A one-dimensional cluster A₃B₃ with contact forces

The real line holds three bosons A of mass 1 and three bosons B of mass 1. H = Σpᵢ²/2mᵢ + Σgᵢⱼδ(xᵢ − xⱼ) over 15 pairs (ħ = 1), where g(AA) = −3, g(AB) = −2 and g(BB) = −1. Is A₃B₃ stable, and where is the bottom E of its spectrum?

Decimal bounds, including those on the margin of stability, are rounded outwards (lower ones down, upper ones up). Percentages come from the printed bounds.

A pair of reduced mass μ has the cusp exp(−κ|x|), with κ = −μg: κ(AA) = 3 × 1/2 = 3/2, κ(AB) = 2 × 1/2 = 1 and κ(BB) = 1 × 1/2 = 1/2. So A₂ is bound at −½ × 3/2 × 3 = −9/4, AB is bound at −½ × 1 × 2 = −1 and B₂ is bound at −½ × 1/2 × 1 = −1/4.

Hall–Post: the internal kinetic energy is the sum of the pairs' relative ones with weights (mᵢ + mⱼ)/6, and each weight divides that pair's energy. That gives E ≥ −3 × (9/4)/(1/3) − 9 × 1/(1/3) − 3 × (1/4)/(1/3) = −99/2 = −49.5000.

Barta: E is at least the least Hψ/ψ of any positive ψ. The product ψ of the 15 cusps cancels every δ, and decays in each gap at the rate a = Σκ of the pairs spanning it. With vᵢ = −∂ᵢ ln ψ/mᵢ, the ten orderings up to reflection have
ordering | a | v | Hψ/ψ = −Σ½mv² | probability, rounded to sum to 1
AAABBB | 6, 9, 9, 7, 4 | −6, −3, 0, 2, 3, 4 | −37 | 0.0964
AABABB | 6, 9, 9, 7, 4 | −6, −3, 0, 2, 3, 4 | −37 | 0.0964
AABBAB | 6, 9, 9, 8, 4 | −6, −3, 0, 1, 4, 4 | −39 | 0.0844
AABBBA | 6, 9, 9, 8, 6 | −6, −3, 0, 1, 2, 6 | −43 | 0.0562
ABAABB | 6, 8, 9, 7, 4 | −6, −2, −1, 2, 3, 4 | −35 | 0.1085
ABABAB | 6, 8, 9, 8, 4 | −6, −2, −1, 1, 4, 4 | −37 | 0.0949
ABABBA | 6, 8, 9, 8, 6 | −6, −2, −1, 1, 2, 6 | −41 | 0.0633
ABBAAB | 6, 8, 9, 8, 4 | −6, −2, −1, 1, 4, 4 | −37 | 0.0949
BAAABB | 4, 8, 9, 7, 4 | −4, −4, −1, 2, 3, 4 | −31 | 0.1627
BAABAB | 4, 8, 9, 8, 4 | −4, −4, −1, 1, 4, 4 | −33 | 0.1423
The least value, in AABBBA, proves E ≥ −43. The probabilities go as 1/Πa, and averaging with their unrounded values gives E ≤ −143375/3983 ≤ −35.9967.

The v need not be a gradient. Squaring ∂ᵢ + mᵢvᵢ proves E ≥ −max Σ½mv² whenever the separation speeds of two neighbours, before and after their exchange, add up to at least −2g: 6 for AA, 4 for AB and 2 for BB. The optimum rounds to this, with v reversed and negated in mirror images.
ordering | v | Σ½mv²
AAABBB | −5.96, −2.96, 0.04, 1.95, 2.95, 3.95 | 36.19615
AABABB | −5.87, −2.87, −0.27, 1.82, 3.09, 4.09 | 36.17765
AABBAB | −5.77, −2.77, −0.15, 0.85, 3.58, 4.24 | 36.2524
AABBBA | −5.66, −2.66, −0.01, 0.99, 1.99, 5.33 | 36.2302
ABAABB | −5.79, −2.47, −1.07, 1.93, 3.21, 4.21 | 36.2615
ABABAB | −5.69, −2.36, −0.98, 0.98, 3.7, 4.36 | 36.28305
ABABBA | −5.57, −2.23, −0.88, 1.12, 2.12, 5.46 | 36.1663
ABBAAB | −5.57, −2.24, −1.24, 0.8, 3.8, 4.46 | 36.27585
BAAABB | −4.67, −3.99, −0.99, 2.01, 3.32, 4.32 | 36.217
BAABAB | −4.57, −3.9, −0.9, 1.1, 3.79, 4.46 | 36.1853
In BAAABB, for instance, BA has 0.68 + 3.32 = 4 with ABAABB, AA has 2 × 3 = 6, AB has 1.31 + 2.69 = 4 with BAABAB and BB has 2 × 1 = 2. Hence E ≥ −36.28305.

For an upper bound, let the rate in a gap depend freely on the two groups that it separates: a = 5.8 for A–A₂B₃, 4.3 for B–A₃B₂, 8.8 for A₂–AB₃, 8.1 for AB–A₂B₂, 7.3 for B₂–A₃B, 9 for A₃–B₃ and 9.1 for A₂B–AB₂.
ordering | probability | v | Σ½mv² | contacts Σga
AAABBB | 0.0997 | −5.8, −3, −0.2, 1.7, 3, 4.3 | 36.53 | −17.4 − 26.4 − 18 − 7.3 − 4.3 = −73.4
AABABB | 0.0986 | −5.8, −3, −0.3, 1.8, 3, 4.3 | 36.73 | −17.4 − 17.6 − 18.2 − 14.6 − 4.3 = −72.1
AABBAB | 0.0889 | −5.8, −3, −0.3, 1, 3.8, 4.3 | 38.33 | −17.4 − 17.6 − 9.1 − 16.2 − 8.6 = −68.9
AABBBA | 0.0659 | −5.8, −3, −0.3, 1, 2.3, 5.8 | 41.33 | −17.4 − 17.6 − 9.1 − 8.1 − 11.6 = −63.8
ABAABB | 0.1072 | −5.8, −2.3, −1, 1.8, 3, 4.3 | 35.33 | −11.6 − 16.2 − 27.3 − 14.6 − 4.3 = −74
ABABAB | 0.0966 | −5.8, −2.3, −1, 1, 3.8, 4.3 | 36.93 | −11.6 − 16.2 − 18.2 − 16.2 − 8.6 = −70.8
ABABBA | 0.0716 | −5.8, −2.3, −1, 1, 2.3, 5.8 | 39.93 | −11.6 − 16.2 − 18.2 − 8.1 − 11.6 = −65.7
ABBAAB | 0.0966 | −5.8, −2.3, −1, 1, 3.8, 4.3 | 36.93 | −11.6 − 8.1 − 18.2 − 24.3 − 8.6 = −70.8
BAAABB | 0.1446 | −4.3, −3.8, −1, 1.8, 3, 4.3 | 32.33 | −8.6 − 24.3 − 27.3 − 14.6 − 4.3 = −79.1
BAABAB | 0.1303 | −4.3, −3.8, −1, 1, 3.8, 4.3 | 33.93 | −8.6 − 24.3 − 18.2 − 16.2 − 8.6 = −75.9
The unrounded entries give E ≤ −36.1268, and sums of 3, 8 and 24 such functions, which lack in–out correlation between identical particles, give −36.1354, −36.1473 and −36.1492 (1.0 s).

Against E ≤ −36.1492, relative gaps are 37% for Hall–Post, 19% for Barta and 0.21% for the unrounded v, whose bound is −36.2243 (50 ms). Uncertified, the optimum's multipliers (and the trial state) give probability 0.131 (0.142) to BAAABB, 0.122 (0.128) to BAABAB and 0.106 (0.107) to ABAABB, the trial state's three likeliest orderings, while ⟨δ⟩ is 2.76 (2.74) for AA, 2.32 (2.32) for AB and 1.94 (1.98) for BB.

The same bound on the fragments gives thresholds of at least −24.8826 for B + A₃B₂, at least −16.8513 for A + A₂B₃, at least −16.1378 for B₂ + A₃B, at least −11.3337 for AB + A₂B₂, −10 for A₃ + B₃, at least −8.4196 for A₂B + AB₂ and at least −8.1100 for A₂ + AB₃. So A₃B₃ is stable, by at least 11.2666, or about 31% of |E|.